Two electrons in an elliptic quantum dot

Two electrons in a trap with frequencies 1 and 2 have the relative Hamiltonian H = p² + ¼[x² + 4y²] + λ/r on ℝ², in oscillator units, with λ = 2. E₁ ≤ E₂ ≤ … are its triplet levels that are even in x and odd in y.

Bounds, including ρ, are rounded outwards (lower ones down, upper ones up). Gaps come from the printed numbers.

At λ = 0, the levels (i + ½) + 2(j + ½), with i even and j odd, begin with 3.5 at (0, 1), 5.5 at (2, 1), 7.5 at (0, 3), 7.5 at (4, 1) and 9.5 at (2, 3). The tangent 2/r ≥ 3/1.83 − r²/1.83³ takes 0.65269 off each squared trap frequency, leaving modes 0.58933 and 1.82957. So E₁ ≥ 4.678 from 1.63934 + 0.5 × 0.58933 + 1.5 × 1.82957 and E₂ ≥ 5.857 from 1.63934 + 2.5 × 0.58933 + 1.5 × 1.82957.

Trial functions are rᵏ sin lθ exp(−0.35r²), with θ the angle from the x axis and |l| ≤ k ≤ D. H sends rᵏ to (l² − k²)rᵏ⁻² + λrᵏ⁻¹ + (1.4k + 1.4)rᵏ + (0.51 − 0.75 cos²θ)rᵏ⁺², and between l = 1, 3 and 5, cos²θ has diagonal 1/4, 1/2, 1/2 and couplings 1/4 and 1/4.

Levels rise with λ, and if Eₙ₊₁ ≥ ρ, a state with mean η < ρ and variance σ² proves Eₙ ≥ η − σ²/(ρ − η). So start from E₅ ≥ 9.5, and raise λ while the Ritz value of E₄ (D = 28) stays under that.
λ | Ritz values just below η | η − σ²/(ρ − η) | from here on
2 | 4.97, 6.50, 8.30 | 8.7729 − (1.9×10⁻¹²)/(9.5 − 8.7729) | E₄ ≥ 8.772

At λ = 2, take ρ = 8.772. On the lowest three Ritz vectors, each negative eigenvalue μ of H − ρ against (H − ρ)² gives one of Lehmann's lower bounds ρ + 1/μ, from E₃ down. E₁'s gap is relative to its Coulomb shift 1.47.
D | functions | E₃ | E₂ | E₁ | σ² for E₁ | gap | time
4 | 6 | [6.26, 8.79] | [4.95, 6.94] | ≤ 4.994 | 0.12 | – | 6 ms
6 | 12 | [6.67, 8.59] | [5.27, 6.57] | [4.943, 4.969] | 0.016 | 1.8% | 10 ms
8 | 20 | [7.29, 8.39] | [6.443, 6.504] | [4.96589, 4.96646] | 0.0015 | 0.039% | 10 ms
12 | 42 | [8.270, 8.305] | [6.49516, 6.49544] | [4.9663042, 4.9663059] | 6.1×10⁻⁶ | 0.00012% | 20 ms
16 | 72 | [8.30297, 8.30331] | [6.4953914, 6.4953927] | [4.966305440, 4.966305446] | 1.6×10⁻⁸ | 4.1×10⁻⁷% | 40 ms
For E₁ alone, ρ = 5.857 would have served too. E₁'s trial state has weights 0.8898, 0.1033, 0.0066, 0.0003 in l = 1, 3, 5, 7, and under 0.0001 in each other l.